TM gap above band 1 of a square photonic crystal of square rods, with plane group p4mm

Light in the plane of an infinite crystal obeys −∇²E = (2πν)² εE, for the field perpendicular to the plane, where ν is 1 over the vacuum wavelength. The cell is spanned by perpendicular vectors of length 1. With centres in fractional coordinates, ε = 16 in a square of side 0.34 (parallel to the axes) centred at (1/2, 1/2); and ε = 2 elsewhere. Bound max ν₁(k) and min ν₂(k) over the Brillouin zone.

Bounds, including that on |k|, are rounded outwards (lower ones down, upper ones up). So are the percentages that bound gap/midgap, which come from the printed bounds on ν.

Wave vectors are listed in the reciprocal basis, so exp(2πi G·r) is periodic for integers G = (h, j), and |G|² = h² + j². The squares fill f = 0.34² ≈ 0.1156 of the cell. So ε has mean 3.618 and Fourier coefficients 14 × f F S, where F is the product of sin x/x at x = π × side × each Cartesian component of G, and S is the mean of exp(−2πi G·r) over the centres. These are the first few, with each entry calculated from unrounded values:

G | G² | F | S | coefficient
(1, 0) | 1 | 0.820 | −1 | −1.328
(1, 1) | 2 | 0.673 | 1 | 1.089
(2, 0) | 4 | 0.395 | 1 | 0.640
(2, 1) | 5 | 0.324 | −1 | −0.525
(2, 2) | 8 | 0.156 | 1 | 0.253
(3, 0) | 9 | −0.020 | −1 | 0.032
(3, 1) | 10 | −0.016 | 1 | −0.026

Write [g] for a function's matrix in the kept plane waves. Ritz's method, with [ε], gives upper bounds. By Cauchy–Schwarz, multiplication by a positive g is at least the operator that is [1/g]⁻¹ on those waves and 0 on the rest. Apply that to g = c − ε, with a constant c > 16. The omitted waves then decouple and see ε = c. So replacing [ε] by c − [1/g]⁻¹ gives lower bounds, so long as each omitted wave has |k + G|² ≥ cν².

For example, at k = (1/2, 0) keep the two waves with |k + G|² = 0.25, the next having 1.25. The better standing wave puts 0.1156 + 0.0948 of its square in the squares, so ν₁² ≤ 0.25/(0.2104×16 + 0.7896×2), or ν₁ ≤ 0.225. For ν = 0.194, c ≈ 33.21, and the replacement's larger eigenvalue is c − 1/(0.2104×0.058106 + 0.7896×0.032041) ≈ 6.561, at most |k|²/ν² ≈ 6.643. So ν₁ ≥ 0.194 there.

Symmetry and time reversal leave 1/8 of the zone, a triangle with corners Γ = (0, 0), X = (1/2, 0) and M = (1/2, 1/2). There |k| ≤ 0.708, so c = (least omitted |G| − 0.708)²/0.45², rounded down, serves up to ν = 0.45. Where a coarse search puts the edges:

waves | next G² | c | ν₁ at M | ν₂ at X | time
13 | 5 | 11.5 | ≤ 0.251, no lower bound | ≤ 0.326, no lower bound | 5 ms
45 | 16 | 53.5 | [0.2422, 0.2458] | [0.3194, 0.3226] | 25 ms
137 | 45 | 177 | [0.24500, 0.24550] | [0.32176, 0.32220] | 0.1 s
349 | 113 | 486 | [0.24536, 0.24547] | [0.322057, 0.322154] | 0.5 s

With 349 waves, the symmetry points and corners have:

k | vacuum ν² | ν₁ | ν₂
Γ | 0, 1 (×4) | [0.000, 0.001] | [0.423, 0.424]
X | 1/4 (×2) | [0.208, 0.209] | [0.322, 0.323]
M | 1/2 (×4) | [0.245, 0.246] | [0.410, 0.412]

The quadratic form is convex in k. So on a triangle, the top Ritz value in the centre's lowest state is greatest at a corner, and bounds ν₁ from above. Five triangles give ν₁ ≤ 0.2513:

corners | its ν there
Γ, X, (1/4, 1/4) | 0.0392, 0.2479, 0.1773
(1/4, 1/4), X, (1/2, 1/4) | 0.1915, 0.2189, 0.2385
(1/4, 1/4), (1/2, 1/4), (3/8, 3/8) | 0.1883, 0.2393, 0.2329
(3/8, 3/8), (1/2, 1/4), (1/2, 3/8) | 0.2352, 0.2290, 0.2419
(3/8, 3/8), (1/2, 3/8), M | 0.2370, 0.2413, 0.2513

For ν₂, take the lower-bound form, replace it by its tangent in k at the centre, and add a large penalty, of rank one, on its own lowest state there. The least eigenvalue is then at most ν₂², and concave in k, so it's least at a corner. Five triangles give ν₂ ≥ 0.2943:

corners | its ν there
Γ, (1/4, 0), (1/4, 1/4) | 0.4103, 0.3729, 0.3653
(1/4, 0), (3/8, 1/8), (1/4, 1/4) | 0.3706, 0.3442, 0.3734
(1/4, 0), X, (3/8, 1/8) | 0.3663, 0.2982, 0.3457
(1/4, 1/4), X, (1/2, 1/4) | 0.3590, 0.2943, 0.3418
(1/4, 1/4), (1/2, 1/4), M | 0.3467, 0.3452, 0.3876

Now bisect the worst cell repeatedly, each half keeping its parent's bound if that is better.

triangles | max ν₁ ≤ | min ν₂ ≥ | gap/midgap ≥ | time
1 + 1 | 0.3218 | 0.2718 | not proved | 0.1 s
5 + 5 | 0.2513 | 0.2943 | 15.7% | 0.6 s
20 + 20 | 0.2455 | 0.3218 | 26.8% | 2.6 s
20 + 80 | 0.2455 | 0.3220 | 26.9% | 8.6 s

So 0.2455 < ν < 0.3220 has no TM mode. Conversely ν₁ ≥ 0.24536 at M and ν₂ ≤ 0.322154 at X, which encloses both edges and limits the ratio to 27.1%. Before rounding, the cutoff's uncertainty in those two levels makes up nearly all of the enclosures' combined width. Those two Ritz states hold 90% and 25% of their electric energy where ε = 16.

TE modes fill this gap: band 1 runs from 0 at Γ to above 0.417 at M.

With 145 waves and other sizes:

side | max ν₁ | min ν₂
0.28 | [0.270, 0.272] | [0.338, 0.339]
0.32 | [0.252, 0.254] | [0.327, 0.329]
0.36 | [0.237, 0.239] | [0.314, 0.316]
0.4 | [0.225, 0.227] | [0.298, 0.300]

Raising ε anywhere lowers every frequency, so 0.272 < ν < 0.298 stays free of TM modes even if each side errs independently by up to 0.06.